Temple's bound for He₅H₂¹¹⁺ as a piece of the face-centred cubic lattice

Nuclei 1–7, of charges 1, 2, 2, 2, 2, 2, 1, are fixed at (0,0,0), (0,1,1), (1,0,1), (1,1,2), (1,2,1), (2,1,1) and (2,2,0), in units of 1.2/√2. An electron in ℝ³, at distances r₁, …, r₇ from them, has H = −½Δ − 1/r₁ − 2/r₂ − … − 2/r₆ − 1/r₇ in atomic units. We enclose its ground energy E from a trial function's mean ⟨H⟩ and variance σ².

Bounds are rounded outwards (lower ones down, upper ones up), and gaps come from the printed numbers. Each basis's ⟨H⟩ and Eckart's numerator are rounded up, and ρ and Eckart's denominator down.

The point group C₂v makes the sites within {1,7} and {2,3,5,6} equivalent. The distances, which the sums use unrounded, are
site | to 1 | to 2 | to 3 | to 4 | to 5 | to 6 | to 7 | others' charge/distance, summed | ⟨H⟩ in its 1s orbital
1 | 0 | 1.2 | 1.2 | 2.08 | 2.08 | 2.08 | 2.4 | 6.64 | −6.32
2 | 1.2 | 0 | 1.2 | 1.2 | 1.2 | 1.70 | 2.08 | 7.49 | −9.32
4 | 2.08 | 1.2 | 1.2 | 0 | 1.2 | 1.2 | 2.08 | 7.63 | −9.44

The ground state has no node, so the group leaves it unchanged, and all trial functions below are invariant too. If ρ is at most the next level of that symmetry, then ⟨(H−E)(H−ρ)⟩ ≥ 0, so E ≥ ⟨H⟩ − σ²/(ρ − ⟨H⟩) once ⟨H⟩ < ρ. Birman–Schwinger with N Sturmian shells on each of the 7 sites and a bounded tail certifies these floors under the first three such levels:
N | lowest | second | third | time
2 | −14.6 | −14.2 | −11.0 | 20 ms
4 | −11.3 | −9.07 | −6.86 | 20 ms
6 | −11.1 | −8.60 | −6.40 | 60 ms
8 | −11.1 | −8.53 | −6.37 | 0.1 s
12 | −11.03 | −8.490 | −6.356 | 1.6 s
So take ρ = −8.49.

As a first trial function u, add up
e^(−12rᵢ²) for i = 1,7;
8e^(−2rᵢ²) + 4e^(−12rᵢ²) for i = 2,3,5,6;
10e^(−2r₄²) + 6e^(−12r₄²).
With T = −½Δ and V = T − H, normalized u has ⟨T⟩ = 1.96, ⟨V⟩ = 12.66, ‖Tu‖² = 13.15, 2⟨Tu,Vu⟩ = 68.52 and ⟨V²⟩ = 176.20. So ⟨H⟩ is in [−10.70, −10.69] and σ² = ‖Hu‖² − ⟨H⟩² ≈ 13.15 − 68.52 + 176.20 − 114.35, from unrounded integrals, is at most 6.48, which gives E ≥ −10.70 − 6.48/2.2 ≥ −13.7.

Now give each site Gaussians with exponents 0.1×2.5ʲ, j = 0–31 for s, 1–10 for p, 1–6 for d and 2–4 for f, and keep their combinations of that symmetry; the interval integrals take 12 s. Temple uses the Ritz vector, and Lehmann's bound is Temple's maximized over the basis, which grows in j or in angular momentum, whichever gives the smaller σ². The split is the percentage of σ² within 0.06 of a site, from 0.06 to 0.6, and beyond 0.6 (uncertified).
basis | size | ⟨H⟩ | σ² ≤ | split | Temple | Lehmann | its gap/(−E)
s, j≤3 | 12 | −10.56 | 7.73 | 31/51/18 | −14.3 | −14.0 | 31%
s, j≤6 | 21 | −10.73 | 5.54 | 57/24/19 | −13.3 | −12.9 | 20%
s, j≤10 | 33 | −10.74 | 2.81 | 28/33/39 | −12.0 | −11.8 | 9.6%
sp, j≤10 | 93 | −11.003 | 0.820 | 76/10/14 | −11.33 | −11.31 | 2.8%
sp, j≤15 | 108 | −11.0037 | 0.255 | 26/30/44 | −11.106 | −11.095 | 0.83%
spd, j≤15 | 168 | −11.0189 | 0.0737 | 88/4/8 | −11.049 | −11.047 | 0.26%
spd, j≤20 | 183 | −11.01894 | 0.0154 | 44/19/37 | −11.0251 | −11.0244 | 0.050%
spdf, j≤20 | 222 | −11.01930 | 0.00702 | 94/3/3 | −11.0221 | −11.0221 | 0.025%
spdf, j≤25 | 237 | −11.019306 | 0.00113 | 63/16/21 | −11.01976 | −11.01971 | 0.0037%
spdf, j≤31 | 255 | −11.019306 | 0.000495 | 16/36/48 | −11.01951 | −11.01947 | 0.0015%
In the last row Temple's bound is 0.000495/2.53 ≈ 0.00020 under ⟨H⟩, and beats the Sturmian floor −11.03.

Raising the top exponent from 9.1×10⁶ to 8.9×10⁸ divides σ² by 6.2 and lifts Temple's bound by 0.0023, while the unrounded ⟨H⟩ moves by less than 10⁻⁹. A missing cusp costs variance in proportion to (charge × ψ)² at the site. The best ψ has |ψ| = 0.073 at {1,7}, |ψ| = 0.71 at {2,3,5,6} and |ψ| = 0.87 at {4}, which, counting every site, predicts shares of <1%, 73% and 27%; within 0.06 of the sites, the row spdf, j≤20 has <1%, 73% and 27%.

Leaving out some of the 255 functions moves the two unrounded bounds as follows:
left out | ⟨H⟩ rises by | Lehmann falls by
j>10 | 2.4×10⁻⁵ | 0.23
exponents up to 0.25 | 2.1×10⁻⁶ | 1.5×10⁻⁵
p | 0.0055 | 0.056
d | 0.0061 | 0.026
f | 0.00037 | 0.0023
those on {1,7} | 0.00030 | 0.0014
those on {2,3,5,6} | 0.17 | 0.22
those on {4} | 0.037 | 0.019

The second level's floor from N = 2, −14.2, is under E itself and can't serve as ρ. With ρ = −9.07 from N = 4, Temple's last gap would be 0.00025 in place of 0.00020. Ignoring symmetry, ρ couldn't exceed the first excited level, about −9.10 (uncertified), which would widen the gap at least 1.3-fold. Lehmann's method with two levels under ρ = −6.36 gives E ≥ −11.01940. Its floor for the second level of this symmetry, with the second Ritz value, puts that level in [−8.47521, −8.47487], which is [2.54409, 2.54453] above E. By Eckart's inequality, at most (⟨H⟩ − E)/(ρ − E) ≤ 9.4×10⁻⁵/2.52 ≤ 3.8×10⁻⁵ of the last Ritz vector's squared norm lies outside the true state. Altogether −11.0194 ≤ E ≤ −11.019306.